Random pinning in a harmonic ruby lattice: the zero-point energy

Atoms of mass 1 on the infinite ruby lattice (the 3.4.6.4 tiling) have one displacement x each. A site has 2 hexagon bonds and 2 triangle bonds. A bond costs ½K(x_i − x_j)², with K = 1 (hexagon) and 2 (triangle), and each site has a tether x². Independently, with probability 1/4, each tether has its stiffness multiplied by 4.
Bound the quantum ground-state energy per atom, e, with ħ = 1.

Bounds and ranges, including those in percent, are rounded outwards (lower ends down, upper ends up). Gaps and other percentages come from the printed bounds.

Let ξ = 1 or 4 be the factor on a tether's stiffness, so that ξ_k = ⟨ξᵏ⟩ = 7/4, 19/4, 67/4, 259/4. With D the force-constant matrix in mass-weighted coordinates, e = ½ tr √D per atom. This is 1.379790 to 1.379791 if every ξ = 1, and 1.857787 to 1.857788 if every ξ = 4. It is jointly concave in the ξ's and, as a trace norm, jointly convex in their square roots. By Jensen's inequality, the uniform crystal with ξ = 7/4 gives e ≤ 1.5161, and that with ξ = 25/16 = ⟨√ξ⟩² gives e ≥ 1.4834. Raising one ξ lowers D^(−1/2), and with it the slope of e in any other, so e is also concave in the probability. Two pure domains thus give e ≥ 3/4 × 1.379790 + 1/4 × 1.857787 ≥ 1.4992.

At most μ₀ = 1 mode per atom can have ω > 0. The moments μ_k = tr Dᵏ per atom are sums over closed walks on the atoms. Staying has the weight (6 + 2ξ)/m, and stepping along a bond −K/m. Using one tether j times brings a factor ξ_j:
μ₁ = 6 + 2ξ₁ = 19/2
μ₂ = 46 + 24ξ₁ + 4ξ₂ = 107
μ₃ = 380 + 276ξ₁ + 72ξ₂ + 8ξ₃ = 1339
μ₄ = 3254 + 3040ξ₁ + 1024ξ₂ + 80ξ₁² + 192ξ₃ + 16ξ₄ = 17935

Now 2e sums ω over the modes, and μ_k sums ω²ᵏ. By Hölder's inequality, e ≤ ½√(μ₀μ₁) ≤ 1.5412 and e ≥ ½√(μ₁³/μ₂) ≥ 1.4153. Polynomials that are nonnegative for ω ≥ 0 and have no odd power beyond ω, summed over the modes, do better:
(ω − 3)⁴(ω² + 12ω + 45) = ω⁶ − 45ω⁴ + 1215ω² − 3888ω + 3645 ≥ 0, so 7776e ≤ 3645μ₀ + 1215μ₁ − 45μ₂ + μ₃, or e ≤ 1.5062.
ω(ω − 3)²(ω − 4)²(61ω³ + 854ω² + 4309ω + 8232) = 61ω⁸ − 3194ω⁶ + 64621ω⁴ − 762480ω² + 1185408ω ≥ 0, so 2370816e ≥ 762480μ₁ − 64621μ₂ + 3194μ₃ − 61μ₄, or e ≥ 1.4812.

Such polynomials with n double roots need the moments up to μ_2n, and the best roots are Gauss nodes. The moments are exact, from an expansion in the fluctuations of ξ with the listed number of terms.
n | μ_2n/μ_(2n−1) | terms | e ≥ | e ≤ | gap/upper bound | seconds from n − 1 to n
2 | 13.4 | 22 | 1.4866 | 1.5037 | 1.1% | 0.003
3 | 14.5 | 70 | 1.49872 | 1.50095 | 0.15% | 0.003
4 | 15.1 | 210 | 1.50027 | 1.50074 | 0.031% | 0.004
5 | 15.5 | 609 | 1.500624 | 1.500704 | 0.0053% | 0.006
6 | 15.7 | 1727 | 1.500684 | 1.500700 | 0.0011% | 0.01
7 | 15.9 | 4817 | 1.500695 | 1.500699 | 0.00027% | 0.03
In all, 1.500695 ≤ e ≤ 1.500699.

The random mixture lies 0.093% to 0.095% above two pure domains. At other probabilities, with n = 12:
probability | μ₁ | μ₂ | e ≥ | e ≤ | excess over domains
0.1 | 8.6 | 87.2 | 1.428282 | 1.428283 | 0.048% to 0.049%
0.5 | 11 | 140 | 1.620596 | 1.620597 | 0.111% to 0.112%
0.75 | 12.5 | 173 | 1.739595 | 1.739596 | 0.075% to 0.076%
0.9 | 13.4 | 192.8 | 1.810602 | 1.810603 | 0.033% to 0.035%